When does a Dirac level dive? Critical couplings of the softened Coulomb field r/(r² + 0.0004) in two dimensions

In the continuum in two dimensions (ħ = c = 1, unit mass), the radial Dirac equations are G′ + κG/r = (1 + E − V)F and F′ − κF/r = (1 − E + V)G. Here V = −ζf, with f = r/(r² + 0.0004). For κ = −1/2, 1/2 and −3/2, bound the ζ at which the lowest level reaches the lower continuum, E = −1. Errors are relative to that ζ.

Bounds are rounded outwards (lower ones down, upper ones up). Errors come from the printed numbers.

At E = −1, eliminating F leaves the form ∫[(G′ + κG/r)²/(ζf) + (2 − ζf)G²] dr, which is positive until the level dives. Completing the square with any y(r) gives ζ ≥ inf L, where L = (2 + y′ − 2κy/r)/((1 + y²)f). Setting the form to zero for a trial G, with averages in G², gives ζ ≤ (1 + √(1 + PK))/P, with P = ⟨f⟩ and K = ⟨(G′/G + κ/r)²/f⟩. From a simple start, and with coefficients from convex optimization, each step adds the term that does best and can be rounded and proved in interval arithmetic, with near ties going to the shorter formula. A few of the others, picked by rank, are compared with it, using unrounded and uncertified optima. The tables give L at a few radii, the lower bound's error, and the time to round and prove it. Errors are measured from the middle of a validated node count's interval.

Take κ = −1/2.
1. With y = 0.9, L = (2 + 0.9/r)/(1.81f) ≥ 0.621, tightest at r ≈ 0.073.
2. Adding 1/(0.1 + r) removes 85% of the error. That gain would be 97% as large with ln(1 + 20r) and 56% with r/(0.0004 + r²). With y = 1.53 − 0.153/(0.1 + r), y′ + y/r = 1.53/r − 1.53/(r(1 + 10r)²) and L ≥ 0.87, tightest at r ≈ 0.039 and 0.21.
3. Adding r e^(−5r) removes 40% of the error. That gain would be 58% as large with ln(1 + 20r) and 17% with e^(−5r). With y = 2.07 − 0.207/(0.1 + r) − 3.8r e^(−5r), y′ + y/r = 2.07/r − 2.07/(r(1 + 10r)²) + (19r − 7.6)e^(−5r) and L ≥ 0.888, tightest at r ≈ 0.10 and 0.63.
4. Adding r/(0.0004 + r²) removes 45% of the error. That gain would be 78% as large with e^(−200r) and 26% with ln(1 + 20r). With y = 2.02 − 0.2/(0.1 + r) − 3.43r e^(−5r) − 0.0031r/(0.0004 + r²), y′ + y/r = 2.02/r − 2/(r(1 + 10r)²) + 3.43(5r − 2)e^(−5r) − 15.5/(1 + 2500r²)² and L ≥ 0.9, tightest at r ≈ 0.027, 0.16 and 0.57.
A node count gives 0.9147 < ζ < 0.9148.
step | L(0.01) | L(0.042) | L(0.12) | L(0.35) | L(1) | error | time
1 | 2.541 | 0.667 | 0.647 | 0.887 | 1.603 | 32% | 30 ms
2 | 1.401 | 0.871 | 0.881 | 0.895 | 1.199 | 4.9% | 0.1 s
3 | 1.509 | 0.891 | 0.888 | 0.903 | 0.929 | 2.9% | 0.2 s
4 | 1.109 | 0.909 | 0.904 | 0.906 | 0.951 | 1.6% | 0.4 s
G = √r e^(−5.2r) has P ≈ 7.96289 and K = ⟨5.2²/f⟩ = 5.3124864, so ζ ≤ 0.952 (4.1%).

Take κ = 1/2.
1. With y = −0.9, L = (2 + 0.9/r)/(1.81f) ≥ 0.62, tightest at r ≈ 0.073.
2. Adding 1/√r removes 79% of the error. That gain would be 90% as large with r/(0.01 + r). With y = 0.7 − 0.425/√r, y′ − y/r = −0.7/r + 0.6375/r^(3/2) and L ≥ 1.05, tightest at r ≈ 0.039 and 0.26.
3. Adding r/√(0.01 + r²) removes 59% of the error. That gain would be 79% as large with r/(0.04 + r²). With y = 2.6 − 0.724/√r − 1.34r/√(0.01 + r²), y′ − y/r = −2.6/r + 1.086/r^(3/2) + 1.34r²/(0.01 + r²)^(3/2) and L ≥ 1.115, tightest at r ≈ 0.030, 0.10 and 0.42.
A node count gives 1.1609 < ζ < 1.1610.
step | L(0.01) | L(0.036) | L(0.096) | L(0.28) | L(1) | error | time
1 | 2.54 | 0.70 | 0.63 | 0.81 | 1.60 | 47% | 20 ms
2 | 2.09 | 1.06 | 1.11 | 1.06 | 1.80 | 9.6% | 0.1 s
3 | 1.741 | 1.122 | 1.116 | 1.136 | 1.396 | 4.0% | 0.2 s
G = r^(3/2) e^(−8.9r) has P ≈ 5.68734 and K = ⟨(2/r − 8.9)²/f⟩ = 6.873292, so ζ ≤ 1.29 (11%). G = r^(5/2) e^(−14r^(1/3)) has P ≈ 5.08815 and K = ⟨(3/r − 14/(3r^(2/3)))²/f⟩ ≈ 4.78608, so ζ ≤ 1.187 (2.2%).

Take κ = −3/2.
1. With y = 0.9, L = (2 + 2.7/r)/(1.81f) ≥ 1.66, tightest at r ≈ 0.10.
2. Adding ln(1 + 50r) removes 90% of the error. That gain would be 97% as large with r/(0.1 + r). With y = 0.07 + 0.42 ln(1 + 50r), y′ + 3y/r = 0.21/r + 1.26 ln(1 + 50r)/r + 21/(1 + 50r) and L ≥ 1.863, tightest at r ≈ 0.065 and 0.43.
3. Adding r e^(−50r) removes 64% of the error. That gain would be 84% as large with r/(0.0004 + r²). With y = 0.09 + 0.4054 ln(1 + 50r) − 9r e^(−50r), y′ + 3y/r = 0.27/r + 1.2162 ln(1 + 50r)/r + 20.27/(1 + 50r) + (450r − 36)e^(−50r) and L ≥ 1.8767, tightest at r ≈ 0.045 and 0.31.
A node count gives 1.88450 < ζ < 1.88451.
step | L(0.03) | L(0.065) | L(0.14) | L(0.32) | L(0.9) | error | time
1 | 2.20 | 1.71 | 1.68 | 1.85 | 2.49 | 12% | 30 ms
2 | 2.007 | 1.864 | 1.878 | 1.868 | 1.900 | 1.1% | 80 ms
3 | 1.9123 | 1.8808 | 1.8772 | 1.8767 | 1.9279 | 0.41% | 0.2 s
G = r^(3/2) e^(−12r) has P ≈ 7.46512 and K = ⟨12²/f⟩ = 24.4608, so ζ ≤ 1.950 (3.5%). G = r^(5/2) e^(−15r^(1/3)) has P ≈ 6.12744 and K = ⟨(1/r − 5/r^(2/3))²/f⟩ = 1231575/68068 ≈ 18.0933, so ζ ≤ 1.8894 (0.26%).

The local and trial bounds alone prove that κ = −1/2 dives before κ = 1/2, and prove that κ = 1/2 dives before κ = −3/2.